A one-particle bond with moving nuclei: masses 18, 12 and 1 and charges 1/2, 1/2 and −1

In the 3D continuum (ħ = 1), three particles with masses 18, 12 and 1 and charges 1/2, 1/2 and −1 have
H = p₁²/36 + p₂²/24 + p₃²/2 + 1/(4r₁₂) − 1/(2r₁₃) − 1/(2r₂₃).
E is the bottom of the spectrum at zero total momentum.

Final and intermediate bounds are rounded outwards (lower ones down, upper ones up) unless uncertified, with their coefficients and those of P rounded in the safe direction. The gap comes from the printed bounds.

1. Trial states. Any state's mean energy bounds E from above. With R = r₁₂, take ψ² = Rⁿ exp(−r₁₃ − r₂₃ − (b − 1)R). Integrating out particle 3 leaves R the weight (3 + 3R + R²)Rⁿ⁺²e^(−bR), and a factor 1/r₁₃ replaces the bracket by 3 + 3R. Below, the integrals are in units of n!/bⁿ⁺¹. By parts, ψ = e^(−F) has ⟨pᵢ²⟩ = ⟨∇ᵢ²F⟩/2. With ⟨1/r₂₃⟩ = ⟨1/r₁₃⟩, that gives ⟨p₃²⟩ = ⟨1/r₁₃⟩ and ⟨p₁²⟩ = ⟨p₂²⟩ = ⟨2/r₁₃ + 2(b − 1)/R − n/R²⟩/4. The kinetic energy is T = (77/144)⟨1/r₁₃⟩ + (2(b − 1)⟨1/R⟩ − n⟨1/R²⟩)/57.6, and the net attraction is V = ⟨1/r₁₃⟩ − (1/4)⟨1/R⟩. The best dilation gives −V²/(4T). A scan up to n = 24 suggests the last of these:
n = 0, b = 1.6: the norm is 6/1.6² + 18/1.6³ + 24/1.6⁴ ≈ 10.40039, and ⟨1/r₁₃⟩ ≈ (6/1.6² + 18/1.6³)/10.40039 ≈ 0.647887 and ⟨1/R⟩ ≈ (3/1.6 + 6/1.6² + 6/1.6³)/10.40039 ≈ 0.546479.
So T ≤ 0.35783, V ≥ 0.51126 and E ≤ −0.51126²/(4·0.35783) ≤ −0.18261.
n = 1, b = 2.1: the norm is 18/2.1² + 72/2.1³ + 120/2.1⁴ ≈ 18.02644, and ⟨1/r₁₃⟩ ≈ (18/2.1² + 72/2.1³)/18.02644 ≈ 0.657710, ⟨1/R⟩ ≈ (6/2.1 + 18/2.1² + 24/2.1³)/18.02644 ≈ 0.528684 and ⟨1/R²⟩ ≈ (3 + 6/2.1 + 6/2.1²)/18.02644 ≈ 0.400394.
So T ≤ 0.36494, V ≥ 0.52553 and E ≤ −0.52553²/(4·0.36494) ≤ −0.18919.
n = 3, b = 3.1: the norm is 60/3.1² + 360/3.1³ + 840/3.1⁴ ≈ 27.423307, and ⟨1/r₁₃⟩ ≈ (60/3.1² + 360/3.1³)/27.423307 ≈ 0.6683250, ⟨1/R⟩ ≈ (12/3.1 + 60/3.1² + 120/3.1³)/27.423307 ≈ 0.5157119 and ⟨1/R²⟩ ≈ (3 + 12/3.1 + 20/3.1²)/27.423307 ≈ 0.3264425.
So T ≤ 0.37798, V ≥ 0.53939 and E ≤ −0.53939²/(4·0.37798) ≤ −0.19243.

2. Fixed nuclei, from below. Dropping p₁² and p₂² can only lower E (Brattsev and Epstein). With r₁ and r₂ for r₁₃ and r₂₃, in units of length 2, E is at least 1/4 times the least value of ε + 0.5/R, where ε is the lowest level of h = −∇²/2 − 1/r₁ − 1/r₂ with centres R apart. Put ξ = (r₁ + r₂)/R, η = (r₂ − r₁)/R, x = η² and ψ = (ξ + c)^σ·e^(−pξ)P(x), with σ = 2R/(2p) − 1. Then hψ/ψ + 2p²/R² = (GP/P − f)/(2r₁r₂), where y = 1/(ξ + c),
f = σ[2pc + σ + 1 − 2(p(c² − 1) + cσ)y + (σ − 1)(c² − 1)y²] and GP = (1 − x)(p²P − 2P′ − 4xP″) + 4xP′.
By Barta's inequality, P > 0 and GP ≥ P·max f prove that h is at least −2p²/R². P comes from the power series, and a polynomial is nonnegative on [0, 1] if its coefficients' running sums are.
R = 0.73, p = 0.653: σ = 1.46/1.306 − 1 ≈ 0.11792, and c = 0.94 gives f ≤ 0.2766 − 0.0082y + 0.0122y² ≤ 0.2766 for 0 < y ≤ 1/1.94. P = 1 + 0.0749x has GP − 0.2766P = 0.000009 + 0.0342116941x − 0.0319380341x² ≥ 0. So R²ε ≥ −0.852818.
R = 1.4, p = 1.14: σ = 2.8/2.28 − 1 ≈ 0.22807, and c = 0.9 gives f ≤ 0.749 + 0.006y + 0.034y² ≤ 0.762 for 0 < y ≤ 1/1.9. P = 1 + 0.26x has GP − 0.762P = 0.0176 + 0.400176x − 0.337896x² ≥ 0. So R²ε ≥ −2.5992.
R = 2.6, p = 1.83: σ = 5.2/3.66 − 1 ≈ 0.42077, and c = 0.9 gives f ≤ 1.984 − 0.026y + 0.047y² ≤ 1.984 for 0 < y ≤ 1/1.9. P = 1 + 0.68x + 0.13x² has GP − 1.984P = 0.0049 + 0.099232x + 0.500185x² − 0.435357x³ ≥ 0. So R²ε ≥ −6.6978.

3. Between those distances. R²ε is concave, since in units of R the operator R²h is linear in R. So it lies above its chords, and for U = ε + 0.5/R:
R ≤ 0.50: the united atom gives R²ε ≥ −2R², and U ≥ −1.
0.50 to 0.73: R²ε ≥ 0.267 − 1.534R, so U ≥ 0.267/R² − 1.034/R ≥ −1.002, with the minimum at R ≈ 0.516.
0.73 to 1.4: R²ε ≥ 1.050 − 2.607R, so U ≥ 1.050/R² − 2.107/R ≥ −1.058, with the minimum at R ≈ 0.997.
1.4 to 2.6: R²ε ≥ 2.183 − 3.416R, so U ≥ 2.183/R² − 2.916/R ≥ −0.974, with the minimum at R ≈ 1.50.
R ≥ 2.6: ε rises with R (Lieb and Simon), so U ≥ −6.6978/2.6² ≥ −0.991.
So E ≥ −(1/4)·1.058 = −0.2645.

Result: −0.2645 ≤ E ≤ −0.19243. The gap is 37.5% of the trial state's total binding, 0.19243. The continuum starts with the atom of particles 1 and 3, at −(18/19)·(1/2)²/2 = −9/76. So the system is bound by at least 0.07400, against 0.06418 from n = 0. The exact fixed-nucleus curve, which guided each R and p, would give −0.238 as the lower bound (uncertified).